The Hartree–Fock weight in diazirine, from energy moments

Diazirine, CH₂N₂, has the SMILES C1N=N1, whose order numbers its heavy atoms. The conformer taken has these (x, y, z) in Å and their images under x → −x and y → −y: C1 (0, 0, 0.32), N2 (0, −0.61, −1.03), H on C1 (−0.93, 0, 0.87). Ĥ is the Coulomb Hamiltonian of 16 electrons (6 more are frozen) in 11 orbitals: 3a₁² 4a₁² 2b₂² 1b₁² 5a₁² 6a₁² 2b₁² 3b₂² of Hartree–Fock (RHF) in cc-pVDZ, and the lowest 3 of the 6 virtual combinations closest to the STO-3G space. Its rounded integrals define a finite-basis problem, not the continuum one. Energies are in mEh, with totals counted from E(RHF) = −147.847 Eh. The Fock levels are 3a₁ −1476, 4a₁ −922 (43% on C1), 2b₂ −845, 1b₁ −683 (42% on C1), 5a₁ −661, 6a₁ −579, 2b₁ −488, 3b₂ −405 (42% on C1), 1a₂ 192, 4b₂ 376 (44% on C1) and 7a₁ 537 (58% on C1). Percentages are uncertified weights of orbitals on atoms and, below, of vectors in excitations i → a of the RHF determinant (only the largest are listed).

ψ is the lowest of 2361 ¹A₁ states (in C₂v), with energy E₀. Bound w = |⟨Φ|ψ⟩|², for the RHF determinant Φ, from its Lanczos coefficients a_k (diagonal) and b_k, which encode its energy moments, and a sharp floor under the second level. Bounds are rounded outwards. Widths are taken from the printed bounds; other table entries, intermediate steps and diagnostics use unrounded values.

As exceptions, (V/D)², the share of the variance and the share of the slack come from the printed numbers.

The second ¹A₁ level (51% 3b₂² → 1a₂²), rounded down, is β = 385. A verified Cholesky factorization of Ĥ − β plus a rank-one term proves that only ψ lies below it (this step needs the whole matrix, and is not timed below). So w is Φ's whole weight below 385. These are the heaviest excitations in ψ, each with the norm V and mean energy D of its part of ĤΦ, and the first-order weight (V/D)² (all uncertified):
excitation | coupling V | energy D | (V/D)² | weight in ψ
2b₁² → 1a₂² | 114 | 815 | 0.020 | 0.017
3b₂² → 4b₂² | 119 | 916 | 0.017 | 0.013
1b₁ 2b₁ → 1a₂² | 116 | 1201 | 0.0093 | 0.013
5a₁ 3b₂ → 4b₂ 7a₁ | 112 | 1442 | 0.0060 | 0.0052
5a₁ 2b₁ → 1a₂ 4b₂ | 105 | 1166 | 0.0081 | 0.0042

Their V² make up 41% of the variance, b₁² = 394.81². With a₁ = 0, Cantelli's inequality gives w ≥ 385²/(385² + 394.81²) ≈ 0.487. Next, a₂ = 1556.74, so the Ritz values are 778.37 ∓ √(778.37² + 394.81²) = −94.40 and 1651.14. As E₀ is below the first, averaging (Ĥ − 1651.14)² in Φ gives w ≤ (394.81² + 1651.14²)/1745.54² ≈ 0.946 (Gauss). For the other side, the pivots of the Lanczos matrix minus β start from d₁ = −385, with d₂ = 1556.74 − 385 + 394.81²/385 = 1576.6. Closing the chain with a* = β + b₂²/d₂ = 385 + 703.41²/1576.6 = 698.8 makes β an eigenvalue, with the levels −140.7, 385 and 2011.2 (Gauss–Radau) and the lowest eigenvector (1, −0.3563, 0.2986). No spectrum with these moments has less weight below β (Chebyshev–Markov–Stieltjes), so w ≥ 1/(1 + 0.3563² + 0.2986²) ≈ 0.822.

Repeating this for 9 steps (16 ms to find a_k and b_k), the lowest levels also enclose E₀ (Lehmann, Ritz). The last column uses the uncertified w = 0.91641:
k | a_k | b_k | d_k | a* | E₀ ≥ | E₀ ≤ | w ≥ | w ≤ | width/(1 − w)
1 | 0 | 395 | −385 | −20 | −404.9 | 0 | 0.487 | 1 | 6.1
2 | 1557 | 703 | 1577 | 699 | −140.7 | −94.4 | 0.822 | 0.946 | 1.5
3 | 2426 | 1138 | 1727 | 1135 | −116.0 | −106.2 | 0.892 | 0.928 | 0.43
4 | 3043 | 1547 | 1908 | 1640 | −111.7 | −108.8 | 0.908 | 0.922 | 0.17
5 | 3628 | 1727 | 1988 | 1884 | −110.63 | −109.66 | 0.9133 | 0.9185 | 0.062
6 | 3876 | 1654 | 1992 | 1758 | −110.28 | −109.96 | 0.9152 | 0.9172 | 0.024
7 | 3811 | 1556 | 2053 | 1564 | −110.157 | −110.066 | 0.91599 | 0.91665 | 0.0079
8 | 3740 | 1551 | 2175 | 1490 | −110.117 | −110.091 | 0.91628 | 0.91649 | 0.0025
9 | 3413 | 1445 | 1922 | 1471 | −110.1062 | −110.0991 | 0.916374 | 0.916438 | 0.00077

At k = 3, 68% of the slack is in the lower bound, whose spectrum puts 0.056 at 385. The true second level has 4.5×10⁻⁶, and the heaviest excited levels have 0.011 at 563 (48% 2b₁² → 1a₂²), 0.0039 at 989 (29% 5a₁ 2b₁ → 1a₂ 4b₂) and 0.0032 at 1042 (16% 3b₂² → 7a₁²), uncertified. Lowering β to 137 or −11 would leave w ≥ 0.820 or 0.529. Knowing E₀ = −110.10 would give Eckart's w ≥ 385/495.10 ≈ 0.777, and Gordon's w ≤ 1/(1 + (110.10/394.81)²) ≈ 0.928, and then [0.900, 0.920] at k = 2, [0.9129, 0.9174] at k = 3 and [0.9153, 0.9167] at k = 4.